A sum of squares for two coupled anharmonic coordinates

(a) A particle in two dimensions has H = −∇² + V with V = 2x⁴ + 2y⁴ − xy/4 (ħ²/2m = 1). E₀ is its lowest energy. Enclose E₀ between a sum of squares and a Gaussian.
(b) As in (a), with V = 2x⁴ + 2y⁴ − xy/2.
(c) As in (a), with V = 2x⁴ + 2y⁴ − 2xy.

Bounds are rounded outwards (lower ones down, upper ones up). Gaps and percentages come from the rounded numbers as printed.

(a) For any real vector field W, H = ΣAᵢ†Aᵢ + U with Aᵢ = ∂ᵢ + Wᵢ and U = V + div W − |W|². So E₀ ≥ min U.

W = (5x/4, 5y/4) has div W = 5/2 and |W|² = 25x²/16 + 25y²/16, so
  U = 2x⁴ + 2y⁴ − 25x²/16 − xy/4 − 25y²/16 + 5/2
    = 2(x² − y²/8 − 25/64)² + (63/32)(y² − 25/56)² + (1/2)(xy − 1/4)² + 1587/896
and E₀ ≥ 1587/896 > 1.77.

Upper bound. Let ψ² be Gaussian with covariance C = [[α, κ], [κ, β]] and mean 0, so that its kinetic energy is tr C⁻¹/4. Here ⟨V⟩ = 6α² + 6β² − κ/4. With α = 1/4, β = 1/4 and κ = 0, E₀ ≤ (1 + 1) + (3/8 + 3/8) = 11/4 = 2.75.

So 1.77 ≤ E₀ ≤ 2.75, a gap of 37% of the zero-point energy (2.67). Numerically (uncertified) E₀ ≈ 2.671. On the same scale the lower bound misses it by 34%, and the upper by 3.0%.

(b) W = (x, y) has div W = 2 and |W|² = x² + y², so
  U = 2x⁴ + 2y⁴ − x² − xy/2 − y² + 2
    = 2(x² − y²/8 − 1/4)² + (63/32)(y² − 2/7)² + (1/2)(xy − 1/2)² + 89/56
and E₀ ≥ 89/56 > 1.58.

W = (4x/3 − y/12, 4y/3 − x/12) has div W = 8/3 and |W|² = 257x²/144 − 4xy/9 + 257y²/144, so
  U = 2x⁴ + 2y⁴ − 257x²/144 − xy/18 − 257y²/144 + 8/3
    = 2(x² − y²/12 − 257/576)² + (143/72)(y² − 257/528)² + (1/3)(xy − 1/12)² + 45509/25344
and E₀ ≥ 45509/25344 > 1.79.

Upper bound. Here ⟨V⟩ = 6α² + 6β² − κ/2. With α = 1/4, β = 1/4 and κ = 0, E₀ ≤ (1 + 1) + (3/8 + 3/8) = 11/4 = 2.75.

So 1.79 ≤ E₀ ≤ 2.75, a gap of 36% of the zero-point energy (2.68). Numerically (uncertified) E₀ ≈ 2.669. On the same scale the lower bounds 1.58 and 1.79 miss it by 41% and 33%, and the upper by 3.0%.

(c) W = (x, y) has div W = 2 and |W|² = x² + y², so
  U = 2x⁴ + 2y⁴ − x² − 2xy − y² + 2
    = 2(x² − y²/2 − 1/4)² + (3/2)(y² − 1/2)² + 2(xy − 1/2)² + 1
and E₀ ≥ 1.

W = (4x/3 − y/3, 4y/3 − x/3) has div W = 8/3 and |W|² = 17x²/9 − 16xy/9 + 17y²/9, so
  U = 2x⁴ + 2y⁴ − 17x²/9 − 2xy/9 − 17y²/9 + 8/3
    = 2(x² − y²/8 − 17/36)² + (63/32)(y² − 34/63)² + (1/2)(xy − 2/9)² + 920/567
and E₀ ≥ 920/567 > 1.62.

Upper bound. Here ⟨V⟩ = 6α² + 6β² − 2κ. With α = 1/4, β = 1/4 and κ = 1/20, E₀ ≤ (25/24 + 25/24) + (3/8 + 3/8 − 1/10) = 41/15 < 2.74.

So 1.62 ≤ E₀ ≤ 2.74, a gap of 39% of the zero-point energy (2.87). Numerically (uncertified) E₀ ≈ 2.623. On the same scale the lower bounds 1.00 and 1.62 miss it by 57% and 35%, and the upper by 4.1%.